Ground state of a quantum tree with six Dirichlet ends

The wires are BC, CD, CF, DE, FG, FH, GI, AO, AO, BO, DO, FO, GO of length 1; AB of length 3. On each, the Hamiltonian is −d²/dx². At an end marked O, ψ = 0. At the vertices A to I, ψ is continuous and its outgoing slopes add up to zero. Bound the lowest level λ₁.

Bounds are rounded outwards (lower ones down, upper ones up), and the tabulated energies are rounded up. Gaps come from the printed bounds.

The total length is 16, and cutting DE, FH or GI would isolate a part from O, so rearrangement onto an interval with one free end gives λ₁ ≥ π²/1024 ≥ 0.00963.

The torsion function w solves −w″ = 1. Its vertex values, named after the vertices, obey Σ(own − neighbour's)/ℓ = Σℓ/2, summed over a vertex's wires, of lengths ℓ:

14A − 2B = 15
−2A + 14B − 6C = 15
−2B + 6C − 2D − 2F = 3
−2C + 6D − 2E = 3
−2D + 2E = 1
−C + 4F − G − H = 2
−2F + 6G − 2I = 3
−2F + 2H = 1
−2G + 2I = 1

So (A, B, C, D, E, F, G, H, I) = (384, 693, 824, 678, 811, 702, 617, 835, 750)/266.

wire | ℓ | w, with x from the first end | maximum | ∫w | ∫w²
AB | 3 | 192/133 + 251x/133 − x²/2 | 3.224 at x = 251/133 | 8.323 | 23.767
BC | 1 | 99/38 + 132x/133 − x²/2 | 3.098 at x = 132/133 | 2.935 | 8.635
CD | 1 | 412/133 − 13x/266 − x²/2 | 3.098 at C | 2.907 | 8.475
CF | 1 | 412/133 + 11x/266 − x²/2 | 3.099 at x = 11/266 | 2.952 | 8.732
DE | 1 | 339/133 + x − x²/2 | 3.049 at E | 2.882 | 8.329
FG | 1 | 351/133 + 24x/133 − x²/2 | 2.655 at x = 24/133 | 2.563 | 6.577
FH | 1 | 351/133 + x − x²/2 | 3.139 at H | 2.972 | 8.858
GI | 1 | 617/266 + x − x²/2 | 2.820 at I | 2.653 | 7.060
AO | 1 | 192/133 − 251x/266 − x²/2 | 1.444 at A | 0.805 | 0.823
AO | 1 | 192/133 − 251x/266 − x²/2 | 1.444 at A | 0.805 | 0.823
BO | 1 | 99/38 − 40x/19 − x²/2 | 99/38 at B | 1.386 | 2.488
DO | 1 | 339/133 − 545x/266 − x²/2 | 2.549 at D | 1.358 | 2.386
FO | 1 | 351/133 − 569x/266 − x²/2 | 2.639 at F | 1.403 | 2.550
GO | 1 | 617/266 − 242x/133 − x²/2 | 2.320 at G | 1.243 | 1.995

For a positive function, the least value of −w″/w is a lower bound (Barta), so λ₁ ≥ 1/max w ≥ 0.3101. As a trial state, w gives λ₁ ≤ ∫w/∫w² ≈ 35.19/91.50, at most 0.3846.

Grounding one more vertex (ψ = 0 there) gives a lowest level of at most λ₂. The new torsion function peaks at 3.090 for A, 37/14 for B, 19/8 for C, 2.884 for D, 3.061 for E, 2.855 for F, 3.093 for G, 3.076 for H and 3.162 for I. With C grounded it has A = 5/4, B = 5/4, D = 1, E = 3/2, F = 7/5, G = 17/10, H = 19/10, I = 11/5 and peaks on AB, so Barta gives λ₂ ≥ 0.421.

With more digits, the energy of w is 35.187/91.499 ≈ 0.38456, and its variance is 16/91.499 − 0.38456² ≈ 0.0270. Temple's bound is 0.38456 − 0.0270/(0.421 − 0.38456), which leaves nothing. Each further step solves −v″ = w and replaces w by v. The table gives its energy and variance, and Temple's bound both with λ₂ ≥ 0.421 and with λ₂ ≥ 0.587, which an exact count of levels proves.

step | upper | variance | lower, with 0.421 | with 0.587 | smaller gap/upper | time so far
1 | 0.3846 | 0.0270 | no bound | 0.2512 | 35% | <1 ms
2 | 0.37912 | 0.000283 | 0.3723 | 0.3777 | 0.37% | 2 ms
3 | 0.3788665 | 2.43×10⁻⁵ | 0.37828 | 0.37874 | 0.033% | 4 ms
4 | 0.37882776 | 4.63×10⁻⁶ | 0.378717 | 0.378805 | 0.0060% | 7 ms